Three strictly correlated electrons in a dot of 15 squares

In the continuous plane, the density ρ is constant on unit squares, listed with their lowest corners: A (3,0) 0.05, B (4,0) 0.05, C (2,1) 0.1, D (3,1) 0.2, E (4,1) 0.1, F (0,2) 0.05, G (1,2) 0.05, H (2,2) 0.2, J (3,2) 0.65, K (4,2) 0.3, L (5,2) 0.15, M (1,3) 0.05, P (2,3) 0.1, Q (3,3) 0.3, R (4,3) 0.65. Pairs at distance d repel with w = 1/d. V is the least mean repulsion of any plan, a joint distribution of the 3 positions with density ρ.

Bounds on V are rounded outwards (lower ones down, upper ones up). Gaps come from the printed numbers.

With ∫rρ = (11.15, 8) and ∫r²ρ = 67.900, the mean d² of a pair is at most (67.900 − 188.323/3) ≈ 5.126, which would need a fixed centre of mass. As w is falling and convex in d², V ≥ 1.325.

A plan on cell centres becomes a continuous one, with the same distances, when all particles slide together across their cells. This one gives V ≤ 1.752:
probability | cells | d² | repulsion, rounded
0.05 | AJR | 4, 10, 2 | 0.5000 + 0.3162 + 0.7071 = 1.5233
0.05 | BJR | 5, 9, 2 | 0.4472 + 0.3333 + 0.7071 = 1.4876
0.1 | CJR | 2, 8, 2 | 0.7071 + 0.3536 + 0.7071 = 1.7678
0.05 | DHR | 2, 5, 5 | 0.7071 + 0.4472 + 0.4472 = 1.6015
0.15 | DKQ | 2, 4, 2 | 0.7071 + 0.5000 + 0.7071 = 1.9142
0.1 | EJR | 2, 4, 2 | 0.7071 + 0.5000 + 0.7071 = 1.9142
0.05 | FJR | 9, 17, 2 | 0.3333 + 0.2425 + 0.7071 = 1.2829
0.05 | GJR | 4, 10, 2 | 0.5000 + 0.3162 + 0.7071 = 1.5233
0.15 | HKQ | 4, 2, 2 | 0.5000 + 0.7071 + 0.7071 = 1.9142
0.05 | JLP | 4, 2, 10 | 0.5000 + 0.7071 + 0.3162 = 1.5233
0.1 | JLR | 4, 2, 2 | 0.5000 + 0.7071 + 0.7071 = 1.9142
0.05 | JMR | 5, 2, 9 | 0.4472 + 0.7071 + 0.3333 = 1.4876
0.05 | JPR | 2, 2, 4 | 0.7071 + 0.7071 + 0.5000 = 1.9142

For a lower bound, take any plan and round each coordinate up or down at random, independently and without bias, to a mesh of spacing h. That adds a variance of h²/6 on average, so if w″ ≤ κ the repulsion rises by at most κh²/6 for each pair and axis, or κh² in all. Lowering 1/d to (3c² − d²)/(2c³) for d < c makes κ = 2/c³. Whatever the plan, each cell's weight goes equally to its corners, giving node occupations m. So for any potential u on the nodes, the rounded plan costs at least the mesh bound, Σmu + min(repulsion − Σu), minimized over all their configurations. For h = 1 and c = 2.1, with an optimal u rounded:
y = 0, x = 3, 4, 5: m = 0.0125, 0.025, 0.0125; u = 0.147, 0.182, 0.131
y = 1, x = 2, 3, 4, 5: m = 0.025, 0.0875, 0.1, 0.0375; u = 0.222, 0.409, 0.455, 0.338
y = 2, x = 0, 1, 2, 3, 4, 5, 6: m = 0.0125, 0.025, 0.0875, 0.2875, 0.3125, 0.1375, 0.0375; u = 0, 0.147, 0.409, 0.668, 0.745, 0.532, 0.273
y = 3, x = 0, 1, 2, 3, 4, 5, 6: m = 0.0125, 0.0375, 0.1, 0.3125, 0.475, 0.275, 0.0375; u = 0.015, 0.181, 0.443, 0.739, 0.816, 0.631, 0.335
y = 4, x = 1, 2, 3, 4, 5: m = 0.0125, 0.0375, 0.1, 0.2375, 0.1625; u = 0.125, 0.332, 0.526, 0.625, 0.449
Rounded down, Σmu is 1.7991 and the minimum is −0.4331, with particles at (4, 0), (4, 3) and (4, 3).

Finer meshes, with upper bounds from sliding plans across cells of side h (the best of which stands for V in gap/V), give
h | nodes | c | mesh bound | κh², rounded up | V ≥ | V ≤ | gap/V | time
1 | 26 | 2.1 | 1.366 | 0.216 | 1.150 | 1.752 | 38% | 0.03 s
1/2 | 81 | 1.7 | 1.497 | 0.102 | 1.395 | 1.613 | 14% | 0.1 s
1/3 | 166 | 1.6 | 1.528 | 0.055 | 1.473 | 1.589 | 7.3% | 0.7 s
1/4 | 281 | 1.6 | 1.533 | 0.031 | 1.502 | 1.583 | 5.1% | 3 s

Averages over the finest plan (uncertified):
one electron in | the others' centre | nearest neighbour
A, around (3.5, 0.5) | (3.9, 3.0) | 2.3
B, around (4.5, 0.5) | (3.8, 3.0) | 2.5
C, around (2.5, 1.5) | (4.2, 3.0) | 2.0
D, around (3.5, 1.5) | (4.0, 3.2) | 1.7
E, around (4.5, 1.5) | (3.7, 3.1) | 1.8
F, around (0.5, 2.5) | (4.0, 2.9) | 3.1
G, around (1.5, 2.5) | (4.1, 3.0) | 2.3
H, around (2.5, 2.5) | (4.4, 2.9) | 1.7
J, around (3.5, 2.5) | (3.8, 2.8) | 1.5
K, around (4.5, 2.5) | (3.3, 2.8) | 1.5
L, around (5.5, 2.5) | (3.4, 2.6) | 1.9
M, around (1.5, 3.5) | (4.0, 2.8) | 2.5
P, around (2.5, 3.5) | (4.1, 2.5) | 1.8
Q, around (3.5, 3.5) | (4.0, 2.2) | 1.5
R, around (4.5, 3.5) | (3.2, 2.3) | 1.5